Ising star of four spins with a staggered mode

With Pauli matrices X, Y, Z, and no cut-off on the quanta, whose energy is the unit,
H = h + a†a + gV(a + a†), g = 0.4,
h = Z₁ + Z₂ + Z₃ + Z₄ + 0.5(Z₁Z₂ + Z₁Z₃ + Z₁Z₄),
V = X₁ − X₂ − X₃ − X₄.
Enclose the lowest energy E.

Bounds, which may include a small safety margin, are rounded outwards (lower ones down, upper ones up). Gaps come from the printed numbers.

h has the lowest level −3.500. With |A|² = A†A, dropping |a + gV|² leaves h − 0.16V² ≥ −4.453, where
V² = 4 − 2(X₁X₂ + X₁X₃ + X₁X₄ − X₂X₃ − X₂X₄ − X₃X₄).
The bound ignores the commutators
C = [h, V] = 2i(Y₁ − Y₂ − Y₃ − Y₄) + i(Y₁Z₂ − Z₁Y₂ + Y₁Z₃ − Z₁Y₃ + Y₁Z₄ − Z₁Y₄),
D = [V, C] = −4(Z₁ + Z₂ + Z₃ + Z₄) − 4(Y₁Y₂ + Z₁Z₂ + Y₁Y₃ + Z₁Z₃ + Y₁Y₄ + Z₁Z₄),
C†C = 22 + 12Z₁ + 4(Z₂ + Z₃ + Z₄) − 2(X₁X₂ + X₁X₃ + X₁X₄ − Z₂Z₃ − Z₂Z₄ − Z₃Z₄) − 8(Y₁Y₂ + Y₁Y₃ + Y₁Y₄) + 10(Y₂Y₃ + Y₂Y₄ + Y₃Y₄) − 4(Y₁Y₂Z₃ + Y₁Z₂Y₃ + Y₁Y₂Z₄ + Y₁Z₂Y₄ + Y₁Y₃Z₄ + Y₁Z₃Y₄) + 8(Z₁Y₂Y₃ + Z₁Y₂Y₄ + Z₁Y₃Y₄).

Eigenstates have ⟨[H, Va]⟩ = ⟨(C − V)a − gV²⟩ = 0. Adding cg times this and its adjoint turns the square into |a + g(1 − c)V − gcC|², and leaves h − g²[(1 + c²)V² − c(1 − c)D + c²C†C]. Its lowest level, a lower bound on E for any c, is at least −4.197 at c = 0.1, −4.128 at 0.15, −4.098 at 0.2, −4.107 at 0.25 and −4.184 at 0.3 (near the best of eleven values tried, 10 ms in all). For c = 0.2 the operator is
h − 0.1664V² + 0.0256D − 0.0064C†C = −0.8064 + 0.8208Z₁ + 0.872(Z₂ + Z₃ + Z₄) + 0.3456(X₁X₂ + X₁X₃ + X₁X₄) − 0.0512(Y₁Y₂ + Y₁Y₃ + Y₁Y₄) + 0.3976(Z₁Z₂ + Z₁Z₃ + Z₁Z₄) − 0.3328(X₂X₃ + X₂X₄ + X₃X₄) − 0.064(Y₂Y₃ + Y₂Y₄ + Y₃Y₄) − 0.0128(Z₂Z₃ + Z₂Z₄ + Z₃Z₄) + 0.0256(Y₁Y₂Z₃ + Y₁Z₂Y₃ + Y₁Y₂Z₄ + Y₁Z₂Y₄ + Y₁Y₃Z₄ + Y₁Z₃Y₄) − 0.0512(Z₁Y₂Y₃ + Z₁Y₂Y₄ + Z₁Y₃Y₄).

The adiabatic bound works with the coordinate q = (a + a†)/2 instead. The zero-point energy of an oscillator of frequency κ gives a†a ≥ (1 − κ²)q² − (1 − κ)/2, and what is left can be minimized at each q. The lowest level of h + 0.8qV is concave in q, so it lies above its chords, and its slope is at most 3.2 in size. At q = 0, ±0.25, …, ±2 it is at least −3.501, −3.581, −3.823, −4.217, −4.73, −5.324, −5.971, −6.651, −7.355. With κ = 0.15 the worst piece is −2.089 − 2.588q + 0.9775q² − 0.425, at q ≈ 1.324, so E ≥ −4.227. A finer and wider grid gives −4.224 at κ = 0.15, and a coherent state at q = 1.25 gives E ≤ −3.761.

Ritz gives −3.710 with 1 quantum, −3.805 with 2, −3.901 with 4 and −3.93242 with 8. From below, E ≥ x if every 16×16 pivot Fₙ = h + n − x − (n + 1)g²VFₙ₊₁⁻¹V is positive, where a completed square shows Fₙ ≥ n/2 for large n. With that and Ritz at 23 quanta, E is in [−3.9327737, −3.9327736] (50 ms). Relative to the shift from h's level (≈ 0.433) the gaps are 120% (square), 38% (commutator) and 67% (adiabatic).

uncertified means | h | V² | D | C†C
lowest level at c = 0 | −3.08 | 8.56 | 21.11 | 19.65
at c = 0.2 | −2.97 | 9.22 | 20.56 | 18.36
Ritz state, with ⟨a†a⟩ ≈ 0.89 | −2.70 | 8.96 | 15.32 | 24.81

As g varies, with the lower bounds on the left:
g | square | commutator (c) | adiabatic (κ) | E | coherent state
0.1 | −3.541 | −3.522 (0.2) | −3.526 (0.95) | [−3.513, −3.512] | −3.499
0.2 | −3.675 | −3.592 (0.2) | −3.591 (0.82) | [−3.556, −3.555] | −3.499
0.3 | −3.944 | −3.742 (0.2) | −3.745 (0.55) | [−3.652, −3.651] | −3.499
0.4 | −4.453 | −4.098 (0.2) | −4.224 (0.15) | [−3.933, −3.932] | −3.761
0.6 | −6.756 | −6.490 (0.1) | −6.869 (0.05) | [−6.400, −6.399] | −6.380
0.8 | −10.823 | −10.684 (0.05) | −11.118 (0.05) | [−10.626, −10.625] | −10.617